Raising a lower bound with T1 and T2 operators, a few at a time: 6 electrons in 5 orbitals of ammonia oxide with its N–H5 bond stretched to 2.05 Å

Ammonia oxide (H₃NO, SMILES [NH3+][O-]), with its N–H5 bond stretched from 1.04 to 2.05 Å. Bond lengths in Å: N–O 1.35; N–H3 1.04. We keep 6 electrons in 5 localized RHF/6-31G* orbitals, and freeze the other 12. Filled in the mean field: 1 = σ(N–H3), 2 = σ(N–H5), 3 = p(O). Empty: 4 = σ*(N–H3), 5 = σ*(O–N–H5).

Let a_p and b_p remove an up and a down electron from orbital p, and E_pq = a_p†a_q + b_p†b_q. Then H = Σ h_pq E_pq + ½ Σ (pq|rs) (E_pq E_rs − δ_qr E_ps) is defined by these rounded integrals, with h_pq = h_qp and (pq|rs) = (qp|rs) = (rs|pq). Any others are set to zero. That can drop small repulsion integrals, apart from their mean field, which we add to h. With that and the rounding, this H is only a model of the active space. Energies are in millihartree.
h11 = −3140, h22 = −2368, h33 = −2395, h44 = −2033, h55 = −2112, h12 = −66, h13 = −70, h14 = −314, h15 = −12, h23 = −4, h24 = −12, h25 = −465, h34 = −10, h45 = −3
(11|11) = 787, (11|22) = 428, (11|33) = 308, (11|44) = 675, (11|55) = 380, (22|22) = 494, (22|33) = 275, (22|44) = 385, (22|55) = 447, (33|33) = 768, (33|44) = 295, (33|55) = 341, (44|44) = 652, (44|55) = 346, (55|55) = 462
(12|12) = 30, (13|13) = 3, (14|14) = 167, (15|15) = 21, (24|24) = 18, (25|25) = 155, (34|34) = 7, (35|35) = 8, (45|45) = 13
(11|12) = −7, (11|13) = −11, (11|14) = 69, (11|15) = −8, (11|23) = 2, (11|24) = 26, (11|25) = 156, (11|34) = 24, (11|45) = −6, (22|12) = 31, (22|13) = 3, (22|14) = 88, (22|15) = 20, (22|24) = −6, (22|25) = 63, (22|34) = 8, (33|12) = −4, (33|13) = 12, (33|14) = 40, (33|15) = −6, (33|24) = −8, (33|25) = 57, (33|34) = −43, (33|45) = −13, (44|12) = −14, (44|13) = −12, (44|14) = 6, (44|15) = −10, (44|23) = 2, (44|24) = 25, (44|25) = 134, (44|34) = 26, (44|45) = −7, (55|12) = 17, (55|13) = 4, (55|14) = 80, (55|15) = 11, (55|24) = −10, (55|25) = 14, (55|34) = −2, (55|45) = −4
(12|14) = 20, (12|15) = 24, (12|24) = 11, (12|25) = 8, (12|34) = −2, (12|45) = 14, (13|14) = 10, (13|24) = −3, (14|15) = 6, (14|24) = −17, (14|25) = 58, (14|34) = −8, (14|45) = −9, (15|24) = 11, (15|25) = 3, (15|45) = 13, (24|25) = 3, (24|34) = 2, (24|45) = 13, (25|34) = 5, (25|45) = −9

E₀ is the lowest energy of this finite-basis H for N↑ = 3 up and N↓ = 3 down electrons. Write u_p = a_p†a_p and d_p = b_p†b_p for the occupations. ⟨H⟩ is linear in the moments, the expectation values of normal-ordered products, which make up the reduced density matrices (RDMs). As H is real, we can take the state to be real, so that a product and its adjoint have the same moment. We also average every state over exchanging up and down, so that ⟨d1⟩ = ⟨u1⟩ and so on. Minimizing ⟨H⟩ over all values of the moments that meet a chosen set of necessary conditions is a semidefinite program, and gives a lower bound (the variational 2-RDM method, or bootstrap).

The N-representability conditions that we impose are:
- Sum rules: ⟨(N↑ − 3)X⟩ = ⟨(N↓ − 3)X⟩ = 0, where X is 1, a_p†a_q or b_p†b_q.
- The square O†O has ⟨O†O⟩ ≥ 0 for every real combination O of the operators in a chosen basis, so that their moment matrix ⟨A†B⟩ is positive semidefinite. It has a block for each way of changing N↑ and N↓, up to exchanging them: a†a (with b†b and 1), a†b, aa, ba, a†a†, a†b†, a and a†. Complete blocks give the P (pair), Q (hole pair) and G (particle–hole) conditions.

For a cubic operator O, the three-body terms cancel in the anticommutator {O†, O} = O†O + OO†, which we take as its square. So ⟨{O†, O}⟩ ≥ 0 is one more condition on the same moments (Erdahl). Cubic operators in the basis get blocks of their own, with entries ⟨{A†, B}⟩. The blocks are a†aa (with b†ba) and b†aa, which if complete give the T2 condition, and aaa and baa, which give T1. As in the T2′ condition, block a†aa can also take linear operators L′ and L″, through ⟨(O + L′)†(O + L′) + (O + L″)(O + L″)†⟩ ≥ 0. We still write this as ⟨{O†, O}⟩, counting L′ and L″ among O's terms and marking them, as in a1′ and a1″.

This H is small enough to diagonalize, so we do that first. To make a trial state, we take the main kets of the exact lowest state, and optimize and round their amplitudes. This trial state, which we don't normalize, gives an upper bound. In its kets, pq creates the singlet pair a_p†b_q† + a_q†b_p†, and pp creates a_p†b_p†.
ψ = 1000|11 22 33⟩ − 260|11 33 55⟩ − 88|22 33 44⟩ − 28|11 25 33⟩ + 25|33 44 55⟩ − 16|11 33 45⟩ − 16|14 25 33⟩ + 15|12 33 45⟩ − 13|12 33 44⟩ − 10|11 33 44⟩ − 10|13 22 44⟩ − 9|22 33 55⟩ − 8|11 22 55⟩ − 6|12 33 55⟩ − 5|22 33 45⟩ − 4|11 22 44⟩ − 4|11 34 55⟩ + 4|15 33 44⟩ − 3|11 25 34⟩ − 3|14 22 33⟩ − 3|15 22 33⟩ + 3|24 33 55⟩ + 2|11 23 44⟩ + 2|13 44 55⟩
Its energy is U ≈ −9840.594, and its correlation energy, counted from its first ket, is 62. The orbitals hold 1.98, 1.87, 2.00, 0.02 and 0.13 electrons. By the gap we mean U minus the lower bound, and by a gain or loss a rise or fall of the lower bound. We also use E₀ to judge our progress and decide when to stop.

We start with every linear and quadratic operator in the basis. The bound is then −9842.163.

At each step we look for single operators or small groups that would rule out the current minimizer, and shortlist them, mainly by cheap estimates that use ψ. We try each candidate by solving again, and keep the one that raises the bound most per operator. Those that we show or work through are picked afterwards: the winner, and a sample that favours large gains and violations. Choices are made before rounding, and ties or very near ties are broken arbitrarily. Gains, losses and computed bounds follow from the rounded gaps, so a very small gain or loss shows as zero. Moments, matrix entries, weights and other diagnostics are each rounded from unrounded values, so they can disagree in the last digits, or show as zero when small. Numbers are computed in floating point unless they are called proved. Proved bounds are rounded outwards, and the windows between them come from the printed numbers, as do percentages. By the minimizer we mean the optimal moments, taken near their analytic centre if they aren't unique.

The dual solution is a certificate: it writes ⟨H⟩ as the bound plus nonnegative terms, such as weighted squares. A term's slack is its value in ψ, so the slacks add up to the gap and show where the bound, or ψ, falls short. In a tight certificate, an operator's square can therefore have a large weight only if the operator nearly annihilates ψ. A certificate's split into squares isn't unique, so squares that we quote in different places can come from different splits.

Step 1. The gap is 1.569. We try 26 candidates, and show 6.
Terms with most slack, taking at most one from each block: the square of u4 + d4 + 0.98 u1 − 1.46 + … with weight 126 has 0.36; the square of a1†b4 + 0.65 a1†b1 + 0.58 a4†b4 − 0.21 a2†b5 + … with weight 220 has 0.13.
Gains from some candidates: a5†a4a1 and b4†b2a4 → 0.025; b1†a4a1, b1†a5a2 and b2†a5a1 → 0.137; b4a2a1 and b2a4a1 → 0.053; b4a2a1, b2a4a1 and b2a5a2 → 0.112; b2a4a1 and b1a5a1 → 0.091; b2a4a1 and b4a5a4 → 0.054.
A larger group can help where its members can't. So when progress is slow, we may also add many of a block's operators at once, and repeatedly drop those that the certificate needs least. Of the groups along the way that are small enough for one step (never over 14) and keep over 15% of the gain that the pruning starts with, we take the one that gains most per operator. Blocks that are hardly violated or lack fewer than four operators are left out. A dash means that the operators added gain too little to be worth pruning, or that pruning left no such group. In block a†aa the pruning starts from only 64 of the missing operators.
block | lowest eigenvalue if complete | missing operators | gain from all | group left by pruning | its gain | per operator
a†aa | −0.0054 | 185 | 1.528 | a4†a5a2, a5†a4a1, u5a1, a5†a4a2, b1†b2a2, b1†b4a4, b5†b4a2, a1″ | 0.224 | 0.028
b†aa | −0.0025 | 50 | 1.364 | b1†a4a1, b1†a5a1, b1†a4a2, b2†a3a1, b2†a4a1, b2†a5a1, b2†a4a2, b2†a5a2, b2†a5a4, b4†a2a1, b4†a5a4, b5†a4a1, b5†a5a2, b5†a5a4 | 0.800 | 0.057
baa | −0.0026 | 50 | 1.332 | b1a2a1, b5a3a1, b2a4a1, b5a4a1, b1a5a1, b4a4a2, b5a5a2 | 0.344 | 0.049
We keep b1†a4a1, b1†a5a1, b1†a4a2, b2†a3a1, b2†a4a1, b2†a5a1, b2†a4a2, b2†a5a2, b2†a5a4, b4†a2a1, b4†a5a4, b5†a4a1, b5†a5a2 and b5†a5a4.

If a square averages to −v at the minimizer, forcing it up to zero should raise the bound by about kv²/2, where k is its stiffness. A new operator often gains more than that, since it allows other squares too. One extra solve gives the stiffness of every square: 1/k = gᵀ(∇²Φ)⁻¹g, where g is the gradient of that average with respect to the independent moments, and Φ = −μ Σ log det is the interior-point solver's barrier, summed over the blocks and scalar inequalities, at the central path's point with μ = gap/200.

Step 2. The gap is 0.769. We try 31 candidates, and show 7.
Slack in each block or other part of the certificate, leaving out any that rounds to zero: a†a 0.36, a†b 0.04, ba 0.03, a†a† 0.09, a†b† 0.10, b†aa 0.15.
The minimizer has ⟨u4d5⟩ = 0.0029 (0.0020 in ψ) and ⟨u1d5⟩ = 0.0648 (0.0640 in ψ). For A = b5†a4a1, B = b5†a4a2, C = b2†a5a4 and D = b2†a3a1,
⟨{A†, A}⟩ = ⟨u5⟩ + ⟨u1u4⟩ − ⟨u1d5⟩ − ⟨u4d5⟩ = 0.00034
⟨{A†, B}⟩ = ⟨u4a1†a2⟩ − ⟨d5a1†a2⟩ = −0.00021, ⟨{B†, B}⟩ = ⟨u5⟩ + ⟨u2u4⟩ − ⟨u2d5⟩ − ⟨u4d5⟩ = 0.0702
⟨{A†, C}⟩ = ⟨a1†b2†b5a5⟩ = 0.00687, ⟨{B†, C}⟩ = ⟨a2†b2†b5a5⟩ = −0.2430, ⟨{C†, C}⟩ = ⟨u2⟩ − ⟨u2d4⟩ − ⟨u2d5⟩ + ⟨u4u5⟩ = 0.925
⟨{A†, D}⟩ = −⟨a2†b4†b3a5⟩ = −0.0019, ⟨{B†, D}⟩ = 0, ⟨{C†, D}⟩ = ⟨a1†a3†a5a4⟩ = 0.000, ⟨{D†, D}⟩ = ⟨u2⟩ + ⟨u1u3⟩ − ⟨u1d2⟩ − ⟨u2d3⟩ = 0.06
So O = A − 0.25B − 0.07C + 0.03D has ⟨{O†, O}⟩ = −0.00016, against 0.00035 in ψ.
Adding b5†a4a2 would give the enlarged matrix the lowest eigenvalue −0.00029, whose eigenvector's square has stiffness 520000, which suggests a gain of 0.022. It gains 0.036.
Other candidates:
add | lowest eigenvector of the enlarged matrix | eigenvalue −v | eigenvector's square in ψ | k | kv²/2 | gain
b1†a2a1 | 0.7 b1†a2a1 + 0.4 b5†a5a2 − 0.3 b1†a4a1 − 0.3 b5†a4a1 + … | −0.00035 | 0.000084 | 250000 | 0.015 | 0.020
b2†a2a1 | 0.6 b2†a2a1 − 0.5 b5†a4a1 + 0.3 b1†a5a1 + 0.3 b2†a4a1 + … | −0.00031 | 0.00010 | 240000 | 0.012 | 0.014
b4†a4a2 | 0.5 b1†a4a1 + 0.5 b5†a5a4 + 0.5 b5†a4a1 − 0.3 b4†a4a2 + … | −0.00020 | 0.00017 | 330000 | 0.007 | 0.015
b4†a4a3 | 0.6 b4†a5a4 + 0.5 b2†a4a1 − 0.4 b4†a4a3 − 0.3 b2†a4a2 + … | −0.00023 | 0.00035 | 67000 | 0.002 | 0.006
b5†a2a1 | 0.7 b1†a5a1 − 0.4 b2†a5a1 − 0.3 b2†a5a2 + 0.1 b5†a2a1 + … | −0.00046 | 0.00014 | 300000 | 0.032 | 0.062
b4a2a1, b1a4a2 | 0.9 b4a2a1 + 0.3 b1a4a2 | −0.00027 | 0.00019 | 400000 | 0.015 | 0.018
We keep b5†a2a1, which takes two electrons from σ(N–H3) and σ(N–H5) and puts one into σ*(O–N–H5). To see why b2†a5a1 and b5†a2a1 go together, note that b2†a5a1|11 33 55⟩ = −b5†a2a1|11 22 33⟩. These kets have amplitudes −260 and 1000 in ψ, so they cancel in b2†a5a1 − 0.26 b5†a2a1. Its square averages to 0.0065 in ψ, against 0.070 for b2†a5a1 alone.

Step 3. The gap is 0.707. We try 30 candidates, and show 6.
Terms with most slack: the square of b1†b4 + a1†a4 + 0.67 a2†a5 + 0.67 b2†b5 + … with weight 132 has 0.12; the square of b2†a5a2 − 0.74 b1†a5a1 − 0.69 b2†a4a1 + 0.49 b5†a4a1 + … with weight 265 has 0.08.
The minimizer has ⟨u4d5⟩ = 0.0028 (0.0020 in ψ) and ⟨u1d5⟩ = 0.0649 (0.0640 in ψ). For A = b5†a4a1, B = b5†a5a4, C = b5†a4a3 and D = b2†a3a1,
⟨{A†, A}⟩ = ⟨u5⟩ + ⟨u1u4⟩ − ⟨u1d5⟩ − ⟨u4d5⟩ = 0.000315
⟨{A†, B}⟩ = −⟨u4a1†a5⟩ + ⟨d5a1†a5⟩ = −0.00032, ⟨{B†, B}⟩ = ⟨u5⟩ + ⟨u4u5⟩ − ⟨u4d5⟩ − ⟨u5d5⟩ = 0.00140
⟨{A†, C}⟩ = ⟨u4a1†a3⟩ − ⟨d5a1†a3⟩ = 0.00110, ⟨{B†, C}⟩ = −⟨u4a3†a5⟩ + ⟨d5a3†a5⟩ = 0.00041, ⟨{C†, C}⟩ = ⟨u5⟩ + ⟨u3u4⟩ − ⟨u3d5⟩ − ⟨u4d5⟩ = 0.0076
⟨{A†, D}⟩ = −⟨a2†b4†b3a5⟩ = −0.00230, ⟨{B†, D}⟩ = 0, ⟨{C†, D}⟩ = ⟨a1†b5†b2a4⟩ = 0.0051, ⟨{D†, D}⟩ = ⟨u2⟩ + ⟨u1u3⟩ − ⟨u1d2⟩ − ⟨u2d3⟩ = 0.064
So O = A + 0.3B − 0.2C + 0.05D has ⟨{O†, O}⟩ = −0.00011, against 0.00055 in ψ.
Adding b5†a4a3 would give eigenvalue −0.00031 and stiffness 390000, so we expect 0.019. It gains 0.041.
Other candidates:
add | eigenvector | −v | in ψ | k | kv²/2 | gain
b1†a2a1 | 0.7 b1†a2a1 − 0.4 b5†a4a1 + 0.3 b2†a4a2 + 0.3 b5†a5a2 + … | −0.00048 | 0.00015 | 240000 | 0.028 | 0.030
b2†a4a3 | 0.5 b1†a4a1 + 0.5 b5†a4a1 + 0.4 b4†a5a4 + 0.2 b2†a4a3 + … | −0.00011 | 0.00037 | 570000 | 0.003 | 0.006
b3†a5a1 | 0.9 b1†a5a1 − 0.3 b4†a5a4 + 0.2 b5†a4a1 − 0.1 b3†a5a1 + … | −0.00017 | 0.000057 | 1200000 | 0.017 | 0.045
b4†a5a1 | 0.6 b5†a4a1 + 0.5 b5†a5a4 − 0.4 b5†a5a2 + 0.09 b4†a5a1 + … | −0.00036 | 0.00026 | 200000 | 0.013 | 0.023
b4a2a1, b1a4a2 | 0.9 b4a2a1 + 0.3 b1a4a2 | −0.00023 | 0.00020 | 470000 | 0.012 | 0.012
We keep b3†a5a1, which takes two electrons from σ(N–H3) and σ*(O–N–H5) and puts one into p(O). Since b3†a5a1 puts an electron into the nearly full p(O), and its adjoint puts an electron into the nearly full σ(N–H3), both nearly annihilate ψ, and its square averages to only 0.0083 there. The new certificate has b3†a5a1 in the square of b1†a5a1 − 0.73 b4†a5a4 + 0.28 b5†a5a4 − 0.11 b3†a5a1 + …, with weight 303, and its cross terms with b3†a5a1 supply −69 of the coefficient −280 of ⟨a1†a3⟩ in ⟨H⟩.

Step 4. The gap is 0.662. We try 29 candidates, and show 8.
The minimizer has ⟨u4⟩ = 0.0106 (0.0100 in ψ). For A = b4a2a1, B = b1a4a2 and C = b2a5a2,
⟨{A†, A}⟩ = 1 − ⟨u1⟩ − ⟨u2⟩ − ⟨u4⟩ + ⟨u1u2⟩ + ⟨u1d4⟩ + ⟨u2d4⟩ = 0.00012
⟨{A†, B}⟩ = −⟨a1†b4†b1a4⟩ = −0.00096, ⟨{B†, B}⟩ = 1 − ⟨u1⟩ − ⟨u2⟩ − ⟨u4⟩ + ⟨u1d2⟩ + ⟨u1d4⟩ + ⟨u2u4⟩ = 0.0025
⟨{A†, C}⟩ = −⟨a1†b4†b2a5⟩ = 0.00033, ⟨{B†, C}⟩ = ⟨a1†b4†b5a2⟩ = −0.0004, ⟨{C†, C}⟩ = 1 − 2⟨u2⟩ − ⟨u5⟩ + ⟨u2u5⟩ + ⟨u2d2⟩ + ⟨u2d5⟩ = 0.0009
So O = A + 0.3B − 0.2C has ⟨{O†, O}⟩ = −0.00028, against 0.00020 in ψ.
Adding b4a2a1, b1a4a2 and b2a5a2 would give eigenvalue −0.00025 and stiffness 510000, so we expect 0.016. They gain 0.014, though none of them helps alone.
Other candidates:
add | eigenvector | −v | in ψ | k | kv²/2 | gain
b1†a2a1 | 0.7 b1†a2a1 − 0.4 b5†a4a1 + 0.3 b2†a4a2 + 0.3 b5†a5a2 + … | −0.00051 | 0.00014 | 230000 | 0.030 | 0.032
b1†a5a3 | 0.6 b4†a5a4 − 0.6 b1†a5a1 + 0.3 b1†a5a3 − 0.2 b5†a5a4 + … | −0.00013 | 0.00011 | 1700000 | 0.014 | 0.028
b2†a2a1 | 0.8 b2†a2a1 − 0.4 b5†a4a1 + 0.3 b2†a4a1 + 0.3 b2†a5a1 + … | −0.00046 | 0.00020 | 170000 | 0.018 | 0.020
b2†a3a2 | 0.6 b5†a5a4 − 0.6 b1†a5a1 − 0.3 b2†a5a2 − 0.2 b2†a3a2 + … | −0.000068 | 0.00011 | 1500000 | 0.003 | 0.008
b4†a4a2 | 0.6 b5†a4a1 + 0.5 b1†a4a1 + 0.5 b5†a5a4 − 0.3 b4†a4a2 + … | −0.00026 | 0.00023 | 200000 | 0.007 | 0.012
b5†a4a2 | 0.7 b5†a4a1 − 0.5 b2†a4a2 − 0.3 b5†a5a4 − 0.2 b5†a4a2 + … | −0.00026 | 0.00025 | 400000 | 0.014 | 0.029
b4a2a1, b1a4a2 | 0.9 b4a2a1 + 0.3 b1a4a2 | −0.00022 | 0.00019 | 530000 | 0.013 | 0.012
We keep b1†a2a1, which takes two electrons from σ(N–H3) and σ(N–H5) and puts one into σ(N–H3).

Step 5. The gap is 0.630. We try 30 candidates, and show 9.
The minimizer has ⟨a1†b3†b2a5⟩ = 0.0004 (0.0000 in ψ; coefficient 0 in ⟨H⟩). For A = b2†a2a1, B = b3†a5a2, C = b5†a2a1 and D = b2†a5a4,
⟨{A†, A}⟩ = ⟨u2⟩ + ⟨u1u2⟩ − ⟨u1d2⟩ − ⟨u2d2⟩ = 0.00109
⟨{A†, B}⟩ = ⟨a1†b3†b2a5⟩ = 0.00038, ⟨{B†, B}⟩ = ⟨u3⟩ + ⟨u2u5⟩ − ⟨u2d3⟩ − ⟨u3d5⟩ = 0.00078
⟨{A†, C}⟩ = ⟨a2†a5⟩ − ⟨d1a2†a5⟩ − ⟨d2a2†a5⟩ = 0.0265, ⟨{B†, C}⟩ = ⟨a1†b3†b5a5⟩ = −0.0026, ⟨{C†, C}⟩ = ⟨u5⟩ + ⟨u1u2⟩ − ⟨u1d5⟩ − ⟨u2d5⟩ = 0.92
⟨{A†, D}⟩ = ⟨a1†a2†a5a4⟩ = −0.0149, ⟨{B†, D}⟩ = −⟨a2†b2†b4a3⟩ = −0.0001, ⟨{C†, D}⟩ = 0, ⟨{D†, D}⟩ = ⟨u2⟩ − ⟨u2d4⟩ − ⟨u2d5⟩ + ⟨u4u5⟩ = 0.92
So O = A − 0.5B − 0.03C + 0.02D has ⟨{O†, O}⟩ = −0.00016, against 0.00047 in ψ.
Adding b2†a2a1 and b3†a5a2 would give eigenvalue −0.00049 and stiffness 91000, so we expect 0.011. They gain 0.030, and separately they gain 0.023 and 0.011.
Other candidates:
add | eigenvector | −v | in ψ | k | kv²/2 | gain
b2†a2a1 | 0.7 b2†a2a1 − 0.4 b5†a4a1 + 0.3 b2†a4a2 + 0.3 b2†a5a1 + … | −0.00031 | 0.00012 | 230000 | 0.011 | 0.023
b3†a4a1 | 0.6 b3†a4a1 + 0.4 b4†a5a4 − 0.3 b1†a2a1 − 0.3 b2†a4a1 + … | −0.00024 | 0.00017 | 190000 | 0.005 | 0.009
b4†a5a2 | 0.5 b2†a4a2 + 0.5 b5†a5a4 − 0.5 b4†a5a2 + 0.3 b2†a5a1 + … | −0.00032 | 0.00013 | 190000 | 0.010 | 0.016
b4†a5a3 | 0.9 b4†a5a4 − 0.2 b2†a5a2 + 0.2 b2†a4a2 − 0.05 b4†a5a3 + … | −0.00016 | 0.00013 | 1300000 | 0.017 | 0.029
b5†a5a1 | 0.6 b5†a4a1 + 0.4 b5†a5a1 − 0.4 b2†a4a2 − 0.3 b2†a4a1 + … | −0.00020 | 0.00015 | 420000 | 0.008 | 0.019
b5†a4a2 | 0.7 b5†a4a1 − 0.5 b2†a4a2 − 0.2 b5†a5a4 − 0.2 b5†a4a2 + … | −0.00020 | 0.00015 | 610000 | 0.012 | 0.028
b5†a4a3 | 0.7 b5†a4a1 − 0.5 b2†a4a1 − 0.2 b2†a4a2 − 0.1 b5†a4a3 + … | −0.00016 | 0.00020 | 1100000 | 0.014 | 0.034
b4a2a1, b1a4a2 | 0.9 b4a2a1 + 0.4 b1a4a2 | −0.000053 | 0.00018 | 740000 | 0.001 | 0.001
We keep b5†a4a3, which takes two electrons from p(O) and σ*(N–H3) and puts one into σ*(O–N–H5). Since b5†a4a3 takes an electron from the nearly empty σ*(N–H3), and its adjoint puts an electron into the nearly full p(O), both nearly annihilate ψ, and its square averages to only 0.0080 there. The new certificate has b5†a4a3 in the square of b2†a5a2 − 0.93 b2†a4a1 + 0.89 b5†a4a1 − 0.11 b5†a4a3 + …, with weight 205.

Step 6. The gap is 0.596. We try 29 candidates, and show 7.
The minimizer has ⟨u5d5⟩ = 0.0644 (0.0633 in ψ). For A = b1†a2a1, B = b5†a5a2, C = b5†a5a4 and D = b1†a3a2,
⟨{A†, A}⟩ = ⟨u1⟩ + ⟨u1u2⟩ − ⟨u1d1⟩ − ⟨u1d2⟩ = 0.000450
⟨{A†, B}⟩ = ⟨a1†b5†b1a5⟩ = −0.000497, ⟨{B†, B}⟩ = ⟨u5⟩ + ⟨u2u5⟩ − ⟨u2d5⟩ − ⟨u5d5⟩ = 0.000934
⟨{A†, C}⟩ = 0, ⟨{B†, C}⟩ = ⟨u5a2†a4⟩ − ⟨d5a2†a4⟩ = −0.000631, ⟨{C†, C}⟩ = ⟨u5⟩ + ⟨u4u5⟩ − ⟨u4d5⟩ − ⟨u5d5⟩ = 0.00128
⟨{A†, D}⟩ = ⟨d1a1†a3⟩ − ⟨u2a1†a3⟩ = −0.00091, ⟨{B†, D}⟩ = −⟨a1†b5†b3a5⟩ = −0.00003, ⟨{C†, D}⟩ = 0, ⟨{D†, D}⟩ = ⟨u1⟩ − ⟨u1d2⟩ − ⟨u1d3⟩ + ⟨u2u3⟩ = 0.0075
So O = A + 0.7B + 0.4C + 0.13D has ⟨{O†, O}⟩ = −0.000052, against 0.00012 in ψ.
Adding b1†a3a2 would give eigenvalue −0.000088 and stiffness 1200000, so we expect 0.005. It gains 0.011.
Other candidates:
add | eigenvector | −v | in ψ | k | kv²/2 | gain
b2†a2a1 | 0.7 b2†a2a1 − 0.5 b5†a4a1 + 0.3 b2†a4a1 + 0.2 b2†a4a2 + … | −0.00028 | 0.000091 | 290000 | 0.011 | 0.024
b2†a4a3 | 0.5 b4†a5a4 + 0.4 b1†a4a1 − 0.4 b2†a5a2 + 0.2 b2†a4a3 + … | −0.000091 | 0.00021 | 620000 | 0.003 | 0.008
b4†a5a2 | 0.5 b5†a5a4 + 0.5 b2†a4a2 − 0.5 b4†a5a2 + 0.2 b2†a5a1 + … | −0.00036 | 0.00013 | 190000 | 0.012 | 0.020
b5†a4a2 | 0.8 b5†a4a1 − 0.4 b2†a4a2 + 0.2 b5†a5a2 − 0.2 b5†a4a2 + … | −0.00021 | 0.000080 | 770000 | 0.017 | 0.035
b5†a5a3 | 0.8 b5†a5a4 + 0.4 b2†a4a2 + 0.3 b2†a5a1 − 0.2 b5†a5a3 + … | −0.00011 | 0.00013 | 270000 | 0.002 | 0.007
b4a2a1, b1a4a2 | 0.9 b4a2a1 + 0.4 b1a4a2 | −0.000058 | 0.00018 | 750000 | 0.001 | 0.002
We keep b5†a4a2, which takes two electrons from σ(N–H5) and σ*(N–H3) and puts one into σ*(O–N–H5). The new certificate has b5†a4a2 in the square of b5†a4a1 − 0.64 b2†a4a1 + 0.55 b2†a5a2 − 0.15 b5†a4a2 + …, with weight 229, and its cross terms with b5†a4a2 supply all of the coefficient 68 of ⟨d5a1†a2⟩ in ⟨H⟩.

Step 7. The gap is 0.561. We try 30 candidates, and show 7.
add | eigenvector | −v | in ψ | k | kv²/2 | gain
b1†a5a2 | 0.7 b1†a5a2 − 0.5 b5†a5a2 − 0.4 b1†a2a1 + 0.2 b2†a5a2 + … | −0.00018 | 0.000036 | 200000 | 0.003 | 0.006
b2†a2a1 | 0.7 b2†a2a1 + 0.6 b2†a4a1 − 0.2 b5†a4a1 + 0.2 b1†a5a1 + … | −0.00027 | 0.000053 | 180000 | 0.007 | 0.015
b2†a3a2 | 0.5 b5†a5a4 − 0.4 b1†a5a1 + 0.4 b1†a2a1 − 0.2 b2†a3a2 + … | −0.000085 | 0.00012 | 960000 | 0.003 | 0.008
b3†a4a1 | 0.6 b3†a4a1 + 0.5 b4†a5a4 + 0.4 b2†a4a2 + 0.3 b5†a5a4 + … | −0.00017 | 0.00010 | 150000 | 0.002 | 0.007
b4†a3a1 | 0.9 b1†a4a1 − 0.4 b2†a4a1 + 0.2 b4†a5a4 + 0.012 b4†a3a1 + … | −0.00013 | 0.000055 | 1600000 | 0.014 | 0.027
b4†a5a2 | 0.6 b5†a5a4 − 0.5 b4†a5a2 + 0.5 b2†a4a2 − 0.2 b2†a5a2 + … | −0.00043 | 0.00012 | 180000 | 0.017 | 0.026
b4a2a1, b1a4a2 | 0.9 b4a2a1 + 0.4 b1a4a2 | −0.000015 | 0.00018 | 780000 | <0.001 | 0.001
We keep b4†a3a1, which takes two electrons from σ(N–H3) and p(O) and puts one into σ*(N–H3).

Step 8. The gap is 0.534. We try 29 candidates, and show 11.
(a) The minimizer has ⟨u5d5⟩ = 0.0644 (0.0633 in ψ) and ⟨a2†b5†b4a4⟩ = −0.0002 (0.0002 in ψ; coefficient 52 in ⟨H⟩, counting every term with this moment). For A = b5†a5a4, B = b4†a5a2, C = b2†a5a1 and D = b2†a5a4,
⟨{A†, A}⟩ = ⟨u5⟩ + ⟨u4u5⟩ − ⟨u4d5⟩ − ⟨u5d5⟩ = 0.001335
⟨{A†, B}⟩ = −⟨a2†b5†b4a4⟩ = 0.000244, ⟨{B†, B}⟩ = ⟨u4⟩ + ⟨u2u5⟩ − ⟨u2d4⟩ − ⟨u4d5⟩ = 0.00097
⟨{A†, C}⟩ = −⟨a1†b5†b2a4⟩ = −0.00503, ⟨{B†, C}⟩ = −⟨a1†b4†b2a2⟩ = 0.00006, ⟨{C†, C}⟩ = ⟨u2⟩ + ⟨u1u5⟩ − ⟨u1d2⟩ − ⟨u2d5⟩ = 0.0704
⟨{A†, D}⟩ = ⟨a2†a5⟩ − ⟨d4a2†a5⟩ − ⟨d5a2†a5⟩ = −0.02670, ⟨{B†, D}⟩ = −⟨a2†b2†b4a4⟩ = 0.0091, ⟨{C†, D}⟩ = ⟨u5a1†a4⟩ − ⟨d2a1†a4⟩ = 0.002, ⟨{D†, D}⟩ = ⟨u2⟩ − ⟨u2d4⟩ − ⟨u2d5⟩ + ⟨u4u5⟩ = 0.924
So O = A − 0.54B + 0.07C + 0.03D has ⟨{O†, O}⟩ = −0.000066, against 0.00023 in ψ.
Adding b4†a5a2 would give eigenvalue −0.00042 and stiffness 180000, so we expect 0.016. It gains 0.026.
(b) The minimizer has ⟨u4⟩ = 0.0104 (0.0100 in ψ). For A = b4a2a1 and B = b1a4a2,
⟨{A†, A}⟩ = 1 − ⟨u1⟩ − ⟨u2⟩ − ⟨u4⟩ + ⟨u1u2⟩ + ⟨u1d4⟩ + ⟨u2d4⟩ = 0.00029
⟨{A†, B}⟩ = −⟨a1†b4†b1a4⟩ = −0.00095, ⟨{B†, B}⟩ = 1 − ⟨u1⟩ − ⟨u2⟩ − ⟨u4⟩ + ⟨u1d2⟩ + ⟨u1d4⟩ + ⟨u2u4⟩ = 0.00233
So O = A + 0.4B has ⟨{O†, O}⟩ = −0.00010, against 0.00020 in ψ.
Adding b4a2a1 and b1a4a2 would give eigenvalue −0.000077 and stiffness 840000, so we expect 0.002. They gain 0.004, though neither helps alone.
Gains from other candidates: b1†a5a2 → 0.004; b1†a4a3 → 0.018; b2†a2a1 → 0.021; b2†a4a3 → 0.007; b2†a5a3 → 0.015; b3†a2a1 → 0.006; b4†a5a1 → 0.011; b4†a5a3 → 0.021; b5†a5a1 → 0.007.
We keep b4†a5a2, which takes two electrons from σ(N–H5) and σ*(O–N–H5) and puts one into σ*(N–H3).

Step 9. The gap is 0.508. We try 31 candidates, and show 5.
Terms with most slack: the square of a1†a4 + b1†b4 + 0.33 a2†a5 + 0.33 b2†b5 + … with weight 285 has 0.10; the square of b1†a5a1 − 0.92 b2†a5a2 + 0.83 b5†a5a4 + 0.7 b2†a4a2 + … with weight 165 has 0.039; the square of a2†b2† + 0.25 a5†b5† + 0.1 a2†b5† + 0.1 a5†b2† + … with weight 398 has 0.038.
Gains from some candidates: b1†a4a3 → 0.019; b2†a2a1 → 0.016; b2†a4a3 → 0.006; b4†a5a1 and b4†a4a2 → 0.025; b4a2a1 and b1a4a2 → 0.002.
We again add many operators at once and prune them. In block a†aa the pruning starts from only 64 of the missing operators.
block | lowest eigenvalue if complete | missing operators | gain from all | group left by pruning | its gain | per operator
a†aa | −0.0020 | 185 | 0.467 | – | – | –
b†aa | −0.00082 | 29 | 0.303 | b1†a4a3, b2†a2a1, b2†a5a3, b5†a3a2 | 0.079 | 0.020
baa | −0.00088 | 50 | 0.286 | b1a2a1, b4a2a1, b1a3a1, b2a3a1, b3a3a1, b1a4a1, b4a4a1, b1a5a1, b4a5a1, b4a3a2, b1a4a2, b5a4a2, b4a4a3, b5a5a4 | 0.049 | 0.0035
We keep b1†a4a3, b2†a2a1, b2†a5a3 and b5†a3a2.

Step 10. The gap is 0.429. We try 30 candidates, and show 8.
Slack by part: a†a 0.170, a†b 0.010, ba 0.021, a†a† 0.042, a†b† 0.087, b†aa 0.099.
add | eigenvector | −v | in ψ | k | kv²/2 | gain
b2†a3a2 | 0.6 b1†a5a1 − 0.3 b5†a5a4 + 0.3 b2†a2a1 + 0.3 b2†a3a2 + … | −0.00011 | 0.00018 | 870000 | 0.005 | 0.013
b3†a4a1 | 0.7 b3†a4a1 + 0.4 b5†a5a4 + 0.3 b2†a4a2 − 0.3 b1†a4a1 + … | −0.00021 | 0.00014 | 490000 | 0.011 | 0.024
b4†a4a1 | 0.6 b4†a4a1 + 0.6 b5†a5a4 − 0.3 b4†a5a2 − 0.3 b5†a5a2 + … | −0.00025 | 0.000080 | 390000 | 0.012 | 0.021
b4†a4a1, b4†a5a1, b5†a5a1 | 0.6 b4†a4a1 − 0.5 b5†a5a1 − 0.4 b5†a4a1 + 0.3 b5†a5a4 + … | −0.00041 | 0.00012 | 160000 | 0.013 | 0.038
b4†a5a3 | 0.8 b4†a5a4 + 0.4 b5†a5a4 − 0.2 b1†a4a3 − 0.05 b4†a5a3 + … | −0.00017 | 0.00013 | 1100000 | 0.016 | 0.021
b5†a3a1 | 0.6 b1†a5a1 − 0.5 b2†a4a1 + 0.3 b2†a5a2 + 0.005 b5†a3a1 + … | −0.000016 | 0.000035 | 3700000 | <0.001 | 0.003
b5†a5a1 | 0.6 b5†a5a1 − 0.5 b1†a4a1 + 0.3 b5†a4a1 − 0.3 b5†a5a4 + … | −0.00023 | 0.000086 | 400000 | 0.011 | 0.023
b5†a5a3 | 0.6 b5†a5a4 − 0.5 b4†a5a4 + 0.3 b2†a4a2 − 0.2 b5†a5a3 + … | −0.000076 | 0.00013 | 340000 | 0.001 | 0.004
We keep b3†a4a1, which takes two electrons from σ(N–H3) and σ*(N–H3) and puts one into p(O). The new certificate has b3†a4a1 in the square of b1†a4a1 − 0.72 b5†a5a4 + 0.72 b2†a5a2 − 0.66 b3†a4a1 + …, with weight 94, and its cross terms with b3†a4a1 supply −123 of the coefficient −280 of ⟨a1†a3⟩ in ⟨H⟩.

Step 11. The gap is 0.405. We try 29 candidates, and show 8.
(a) The minimizer has ⟨u4d4⟩ = 0.00866 (0.00838 in ψ) and ⟨u5a3†a4⟩ = 0.0025 (0.0010 in ψ; coefficient −8 in ⟨H⟩). For A = b4†a5a4, B = b1†a4a2, C = b4†a5a3 and D = b4†a2a1,
⟨{A†, A}⟩ = ⟨u4⟩ + ⟨u4u5⟩ − ⟨u4d4⟩ − ⟨u4d5⟩ = 0.000527
⟨{A†, B}⟩ = ⟨a1†b5†b2a4⟩ = 0.00517, ⟨{B†, B}⟩ = ⟨u1⟩ − ⟨u1d2⟩ − ⟨u1d4⟩ + ⟨u2u4⟩ = 0.072
⟨{A†, C}⟩ = ⟨u5a3†a4⟩ − ⟨d4a3†a4⟩ = 0.00281, ⟨{B†, C}⟩ = 0, ⟨{C†, C}⟩ = ⟨u4⟩ + ⟨u3u5⟩ − ⟨u3d4⟩ − ⟨u4d5⟩ = 0.064
⟨{A†, D}⟩ = ⟨a1†a2†a5a4⟩ = −0.0152, ⟨{B†, D}⟩ = ⟨a1†b1†b4a4⟩ = −0.088, ⟨{C†, D}⟩ = ⟨a1†a2†a5a3⟩ = 0.000, ⟨{D†, D}⟩ = ⟨u4⟩ + ⟨u1u2⟩ − ⟨u1d4⟩ − ⟨u2d4⟩ = 0.92
So O = A − 0.06B − 0.04C + 0.01D has ⟨{O†, O}⟩ = −0.000063, against 0.000064 in ψ.
Adding b4†a5a3 would give eigenvalue −0.00017 and stiffness 1200000, so we expect 0.017. It gains 0.025.
(b) The minimizer has ⟨u4d4⟩ = 0.00866 (0.00838 in ψ) and ⟨u1d5⟩ = 0.0649 (0.0640 in ψ). For A = b4†a5a4, B = b1†a5a1 and C = b3†a5a3,
⟨{A†, A}⟩ = ⟨u4⟩ + ⟨u4u5⟩ − ⟨u4d4⟩ − ⟨u4d5⟩ = 0.000527
⟨{A†, B}⟩ = −⟨a1†b4†b1a4⟩ = −0.000960, ⟨{B†, B}⟩ = ⟨u1⟩ + ⟨u1u5⟩ − ⟨u1d1⟩ − ⟨u1d5⟩ = 0.00224
⟨{A†, C}⟩ = −⟨a3†b4†b3a4⟩ = −0.000161, ⟨{B†, C}⟩ = −⟨a1†b3†b1a3⟩ = −0.00031, ⟨{C†, C}⟩ = ⟨u3⟩ + ⟨u3u5⟩ − ⟨u3d3⟩ − ⟨u3d5⟩ = 0.00057
So O = A + 0.5B + 0.5C has ⟨{O†, O}⟩ = −0.000047, against 0.000067 in ψ.
Adding b3†a5a3 would give eigenvalue −0.00013 and stiffness 220000, so we expect 0.002. It gains 0.007.
Gains from other candidates: b3†a2a1 → 0.004; b4†a4a1 → 0.024; b4†a4a3 → 0.007; b5†a3a1 → 0.002; b5†a5a1 → 0.021; b5†a5a3 → 0.002.
We keep b4†a5a3, which takes two electrons from p(O) and σ*(O–N–H5) and puts one into σ*(N–H3).

Step 12. The gap is 0.380. We try 27 candidates, and show 10.
add | eigenvector | −v | in ψ | k | kv²/2 | gain
b1†a3a2 | 0.6 b1†a5a1 − 0.5 b1†a2a1 − 0.4 b5†a5a2 − 0.1 b1†a3a2 + … | −0.00011 | 0.000049 | 1100000 | 0.007 | 0.012
b1†a5a2 | 0.7 b1†a5a2 − 0.5 b5†a5a2 − 0.4 b1†a2a1 − 0.2 b4†a5a2 + … | −0.00015 | 0.000029 | 420000 | 0.005 | 0.009
b1†a5a3 | 0.5 b1†a5a1 + 0.4 b2†a5a3 − 0.3 b4†a5a4 − 0.3 b1†a5a3 + … | −0.000092 | 0.00013 | 800000 | 0.003 | 0.008
b1†a5a4, b4†a4a1, b5†a5a1 | 0.5 b4†a4a1 − 0.4 b5†a5a1 + 0.4 b5†a5a4 + 0.4 b1†a4a1 + … | −0.00043 | 0.00012 | 190000 | 0.018 | 0.035
b2†a3a2 | 0.6 b1†a5a1 − 0.3 b2†a4a2 + 0.3 b2†a2a1 + 0.3 b2†a3a2 + … | −0.00010 | 0.00015 | 740000 | 0.004 | 0.012
b3†a5a3 | 0.8 b1†a5a1 + 0.5 b3†a5a3 + 0.3 b4†a5a4 − 0.1 b2†a5a1 + … | −0.00015 | 0.000019 | 170000 | 0.002 | 0.006
b4†a4a1 | 0.6 b4†a4a1 + 0.5 b5†a5a4 − 0.3 b3†a4a1 + 0.2 b1†a4a1 + … | −0.00025 | 0.00012 | 340000 | 0.011 | 0.018
b4†a5a1 | 0.6 b5†a5a2 − 0.5 b5†a5a4 − 0.4 b1†a4a1 − 0.08 b4†a5a1 + … | −0.00014 | 0.000090 | 520000 | 0.005 | 0.013
b4†a3a2 | 0.5 b2†a5a3 − 0.4 b2†a4a2 − 0.4 b1†a4a3 + 0.016 b4†a3a2 + … | −0.00012 | 0.000078 | 470000 | 0.003 | 0.008
b5†a5a1 | 0.6 b5†a5a1 − 0.5 b1†a4a1 − 0.4 b5†a5a4 + 0.2 b3†a4a1 + … | −0.00022 | 0.00011 | 320000 | 0.008 | 0.013
We keep b4†a4a1, which takes two electrons from σ(N–H3) and σ*(N–H3) and puts one into σ*(N–H3). The new certificate has b4†a4a1 in the square of b1†a4a1 − 0.93 b5†a4a1 + 0.54 b4†a4a1 − 0.26 b3†a4a1 + …, with weight 88, and its cross terms with b4†a4a1 supply 25 of the coefficient 96 of ⟨d1a3†a4⟩ in ⟨H⟩.

Step 13. The gap is 0.362. We try 28 candidates, and show 6.
Gains from some candidates: b1†a3a1 and b2†a3a2 → 0.022; b1†a3a2 → 0.009; b1†a5a3 → 0.008; b1†a5a4, b4†a4a2 and b5†a5a1 → 0.029; b3†a5a2 → 0.003; b5†a5a3 → 0.003.
We again add many operators at once and prune them. In block a†aa the pruning starts from only 64 of the missing operators.
block | lowest eigenvalue if complete | missing operators | gain from all | group left by pruning | its gain | per operator
a†aa | −0.0013 | 185 | 0.321 | – | – | –
b†aa | −0.00049 | 22 | 0.157 | b1†a3a1, b1†a3a2, b1†a5a4, b2†a3a2, b3†a4a2, b4†a5a1, b4†a4a2, b4†a4a3, b5†a5a1, b5†a5a3 | 0.100 | 0.010
baa | −0.00054 | 50 | 0.152 | b1a2a1, b4a2a1, b1a3a1, b3a3a1, b4a4a1, b1a5a1, b3a5a1, b4a5a1, b5a5a1, b4a3a2, b4a4a2, b5a4a2, b4a5a4, b5a5a4 | 0.032 | 0.0023
We keep b1†a3a1 and b2†a3a2.

Step 14. The gap is 0.340. We try 25 candidates.
Terms with most slack: the square of a1†a4 + b1†b4 + 0.33 a2†a5 + 0.33 b2†b5 + … with weight 274 has 0.09; the square of a2†b2† + 0.25 a5†b5† − 0.15 a1†b1† + 0.1 a1†b2† + … with weight 374 has 0.033.
As a check, we then solve for each operator not yet in block b†aa, with these gains: b1†a3a2 → 0.005; b1†a5a2 → 0.003; b1†a5a3 → 0.011; b1†a5a4 → 0.009; b2†a4a3 → 0.004; b3†a2a1 → 0.003; b3†a3a1 → 0.001; b3†a3a2 → 0.006; b3†a4a2 → 0.011; b3†a5a2 → 0.003; b3†a4a3 → 0.005; b3†a5a3 → 0.004; b3†a5a4 → 0.003; b4†a5a1 → 0.009; b4†a3a2 → 0.009; b4†a4a2 → 0.005; b4†a4a3 → 0.002; b5†a3a1 → 0.003; b5†a5a1 → 0.003; b5†a5a3 → 0.004.
The best of these is also the best of our candidates. We keep b3†a4a2, which takes two electrons from σ(N–H5) and σ*(N–H3) and puts one into p(O).

Step 15. The gap is 0.329. We try 24 candidates, and show 8.
add | eigenvector | −v | in ψ | k | kv²/2 | gain
b1†a5a3 | 0.7 b1†a5a1 + 0.4 b2†a5a3 − 0.3 b1†a5a3 − 0.2 b3†a4a1 + … | −0.000082 | 0.00011 | 1400000 | 0.005 | 0.010
b1†a5a4 | 0.6 b4†a4a1 + 0.4 b1†a4a1 − 0.4 b5†a5a2 + 0.015 b1†a5a4 + … | −0.000054 | 0.000067 | 2700000 | 0.004 | 0.009
b1†a5a4, b5†a5a1 | 0.5 b5†a5a2 + 0.5 b5†a5a1 − 0.4 b4†a4a1 − 0.3 b5†a5a4 + … | −0.00013 | 0.000064 | 360000 | 0.003 | 0.015
b2†a4a3 | 0.4 b5†a4a1 − 0.4 b2†a2a1 − 0.4 b1†a4a1 + 0.09 b2†a4a3 + … | −0.000011 | 0.000041 | 4700000 | <0.001 | 0.002
b3†a4a3 | 0.6 b1†a4a1 + 0.5 b3†a4a3 + 0.4 b3†a4a1 + 0.3 b2†a4a2 + … | −0.00010 | 0.000037 | 250000 | 0.001 | 0.005
b4†a5a1 | 0.5 b4†a4a1 − 0.4 b5†a4a1 − 0.4 b1†a4a1 − 0.08 b4†a5a1 + … | −0.000077 | 0.000026 | 1200000 | 0.004 | 0.008
b4†a3a2 | 0.6 b2†a5a3 + 0.4 b1†a5a1 − 0.4 b4†a5a4 + 0.014 b4†a3a2 + … | −0.000087 | 0.000071 | 1500000 | 0.006 | 0.008
b4†a4a2 | 0.5 b1†a4a1 + 0.5 b5†a4a1 − 0.3 b4†a4a2 + 0.3 b2†a4a2 + … | −0.000043 | 0.000036 | 1500000 | 0.001 | 0.005
We keep b1†a5a3, which takes two electrons from p(O) and σ*(O–N–H5) and puts one into σ(N–H3). The new certificate has b1†a5a3 in the square of b1†a5a1 − 0.57 b2†a4a1 − 0.5 b4†a5a4 − 0.19 b1†a5a3 + …, with weight 176.

Step 16. The gap is 0.319. We try 23 candidates, and show 9.
add | eigenvector | −v | in ψ | k | kv²/2 | gain
b1†a3a2 | 0.6 b1†a2a1 + 0.4 b5†a5a2 − 0.3 b1†a5a1 + 0.08 b1†a3a2 + … | −0.000026 | 0.000029 | 5400000 | 0.002 | 0.004
b1†a5a4 | 0.6 b4†a4a1 − 0.4 b5†a5a2 − 0.4 b3†a4a1 + 0.015 b1†a5a4 + … | −0.000056 | 0.000072 | 2700000 | 0.004 | 0.008
b1†a5a4, b5†a5a1 | 0.5 b5†a5a1 + 0.4 b5†a5a2 − 0.4 b4†a4a1 − 0.3 b5†a5a4 + … | −0.00013 | 0.000065 | 360000 | 0.003 | 0.015
b3†a2a1 | 0.5 b1†a5a1 − 0.4 b2†a4a1 − 0.4 b5†a5a2 + 0.1 b3†a2a1 + … | −0.000012 | 0.000039 | 6600000 | <0.001 | 0.001
b3†a3a2 | 0.6 b1†a2a1 + 0.5 b5†a5a2 − 0.4 b3†a3a2 + 0.4 b2†a5a2 + … | −0.000071 | 0.000016 | 350000 | 0.001 | 0.004
b3†a5a2 | 0.6 b3†a4a1 + 0.4 b3†a5a2 + 0.3 b2†a4a2 − 0.2 b1†a4a1 + … | −0.000087 | 0.000054 | 610000 | 0.002 | 0.011
b3†a4a3 | 0.5 b1†a4a1 + 0.5 b3†a4a3 + 0.4 b2†a4a2 + 0.4 b3†a4a1 + … | −0.000093 | 0.000036 | 290000 | 0.001 | 0.004
b3†a5a3 | 0.7 b1†a5a1 + 0.5 b3†a5a3 + 0.4 b4†a5a4 + 0.2 b2†a5a2 + … | −0.000089 | 0.000021 | 210000 | 0.001 | 0.003
b4†a5a1 | 0.5 b4†a4a1 − 0.4 b1†a4a1 − 0.4 b5†a5a4 − 0.08 b4†a5a1 + … | −0.000062 | 0.000023 | 1200000 | 0.002 | 0.005
We keep b3†a5a2, which takes two electrons from σ(N–H5) and σ*(O–N–H5) and puts one into p(O).

In tables, O combines the new operators, and perhaps some already in the basis, so that its square has a negative average at the minimizer.

Step 17, showing only what we keep:
step | gap | add | O | ⟨{O†, O}⟩ | in ψ | gain
17 | 0.308 | b1†a5a4, b4†a5a1, b4†a4a2 | b4†a4a2 − b5†a5a2 + 0.2 b4†a5a1 + 0.1 b5†a4a2 + 0.06 b2†a5a4 + 0.03 b1†a5a4 | −0.00022 | 0.00012 | 0.027

Step 18. The gap is 0.281. We try 18 candidates, and show 4.
Gains from some candidates: b1†a3a2 → 0.008; b3†a5a3 → 0.004; b4†a3a2 → 0.003; b5†a5a3 → 0.003.
We again add many operators at once and prune them. In block a†aa the pruning starts from only 64 of the missing operators.
block | lowest eigenvalue if complete | missing operators | gain from all | group left by pruning | its gain | per operator
a†aa | −0.0010 | 185 | 0.241 | – | – | –
b†aa | −0.00017 | 14 | 0.076 | b1†a3a2, b4†a4a3, b5†a5a1, b5†a5a3 | 0.035 | 0.0088
baa | −0.00018 | 50 | 0.090 | b1a2a1, b1a3a1, b2a3a1, b3a3a1, b2a4a1, b4a4a1, b3a5a1, b4a5a1, b5a5a1, b5a4a2, b4a4a3, b2a5a4, b4a5a4, b5a5a4 | 0.027 | 0.0019
We keep b1†a3a2, b4†a4a3, b5†a5a1 and b5†a5a3.

Step 19. The gap is 0.246. We try 10 candidates, and show 4.
Terms with most slack: the square of a1†a4 + b1†b4 + 0.34 a2†a5 + 0.34 b2†b5 + … with weight 258 has 0.08; the square of a2†b2† − 0.27 a1†b1† + 0.25 a5†b5† + 0.19 a1†b2† + … with weight 365 has 0.027; the square of b2†a5a3 − 0.96 b3†a4a1 + 0.84 b1†a4a1 − 0.81 b4†a4a2 + … with weight 62 has 0.022.
Gains from some candidates: b3†a3a1 → 0.005; b3†a3a2 → 0.004; b3†a5a4 → 0.004; b4†a3a2 → 0.002.
We again add many operators at once and prune them. In block a†aa the pruning starts from only 64 of the missing operators.
block | lowest eigenvalue if complete | missing operators | gain from all | group left by pruning | its gain | per operator
a†aa | −0.00090 | 185 | 0.206 | – | – | –
b†aa | −0.00011 | 10 | 0.041 | b1†a5a2, b3†a4a3, b4†a3a2 | 0.016 | 0.0053
baa | −0.00015 | 50 | 0.060 | b1a2a1, b1a3a1, b2a3a1, b3a3a1, b2a4a1, b4a4a1, b2a4a2, b4a4a2, b5a4a2, b4a4a3, b2a5a4, b5a5a4 | 0.019 | 0.0016
We keep b1†a5a2, b3†a4a3 and b4†a3a2.

Steps 20 and 21, showing only what we keep:
step | gap | add | O | ⟨{O†, O}⟩ | in ψ | gain
20 | 0.230 | b3†a2a1, b3†a5a4 | (no short one found with round coefficients and a sizeable violation) | – | – | 0.010
21 | 0.220 | b3†a3a1 | (no short one found with round coefficients and a sizeable violation) | – | – | 0.005

At step 20 we also tried adding many operators at once and pruning them, but got no better small group. With 46 operators added, the bound is −9840.809 and the gap is 0.215. We stop here to keep the program small.

To judge what completing one block would gain, we can add up kv²/2 over the negative eigenvectors that it would have at the last minimizer:
block | lowest eigenvalue | Σ kv²/2 | gain
a†aa | −0.00076 | 0.27 | 0.176
b†aa | −0.000034 | 0.003 | 0.010
aaa | 0 | 0 | 0.000
baa | −0.00011 | 0.039 | 0.040
Completing every cubic block would leave a gap of 0.038.

To see which of the first 18 choices still matter, we take each out of the final basis in turn:
operators | gain when added | loss if removed now
b1†a4a1, b1†a5a1, b1†a4a2, b2†a3a1, b2†a4a1, b2†a5a1, b2†a4a2, b2†a5a2, b2†a5a4, b4†a2a1, b4†a5a4, b5†a4a1, b5†a5a2, b5†a5a4 | 0.800 | 0.764
b5†a2a1 | 0.062 | 0.014
b3†a5a1 | 0.045 | 0.009
b1†a2a1 | 0.032 | 0.023
b5†a4a3 | 0.034 | 0.030
b5†a4a2 | 0.035 | 0.013
b4†a3a1 | 0.027 | 0.028
b4†a5a2 | 0.026 | 0.006
b1†a4a3, b2†a2a1, b2†a5a3, b5†a3a2 | 0.079 | 0.060
b3†a4a1 | 0.024 | 0.033
b4†a5a3 | 0.025 | 0.007
b4†a4a1 | 0.018 | 0.008
b1†a3a1, b2†a3a2 | 0.022 | 0.021
b3†a4a2 | 0.011 | 0.013
b1†a5a3 | 0.010 | 0.005
b3†a5a2 | 0.011 | 0.014
b1†a5a4, b4†a5a1, b4†a4a2 | 0.027 | 0.043
b1†a3a2, b4†a4a3, b5†a5a1, b5†a5a3 | 0.035 | 0.034

The sum-of-squares certificate for the conditions that we chose, rounded to rational numbers and verified in exact arithmetic, proves E₀ ≥ −9840.809. These are some of its main squares:
weight | operator | slack
361 | a2†b2† + 0.25 a5†b5† + 0.22 a1†b2† + 0.22 a2†b1† + … | 0.024
434 | b5†a4a1 − 0.48 b2†a4a1 − 0.13 b1†a4a3 − 0.12 b4†a4a3 + … | 0.009
326 | b1†a2a1 + 0.34 b2†a2a1 + 0.22 b5†a5a4 − 0.15 b1†a5a2 + … | 0.008
276 | b1†a5a1 + 0.57 b2†a4a2 + 0.5 b5†a5a4 − 0.3 b2†a5a2 + … | 0.009
236 | b2†a5a2 + 0.46 b5†a5a2 − 0.31 b2†a4a1 + 0.28 b2†a4a2 + … | 0.010
220 | b4†a4a2 − 0.41 b2†a5a3 − 0.4 b5†a5a1 + 0.27 b2†a2a1 + … | 0.009
Note that a2†b2†|11 33 55⟩ = a5†b5†|11 22 33⟩. These kets have amplitudes −260 and 1000 in ψ, so they cancel in a2†b2† + 0.26 a5†b5†. Its square averages to 0.00066 in ψ, against 0.064 for a2†b2† alone.

With the trial state, we have proved −9840.809 ≤ E₀ ≤ −9840.593, a window of 0.216, or 0.35% of ψ's correlation energy. Our earlier diagonalization gave E₀ ≈ −9840.628, so the lower bound is off by 0.181 and the upper by 0.035.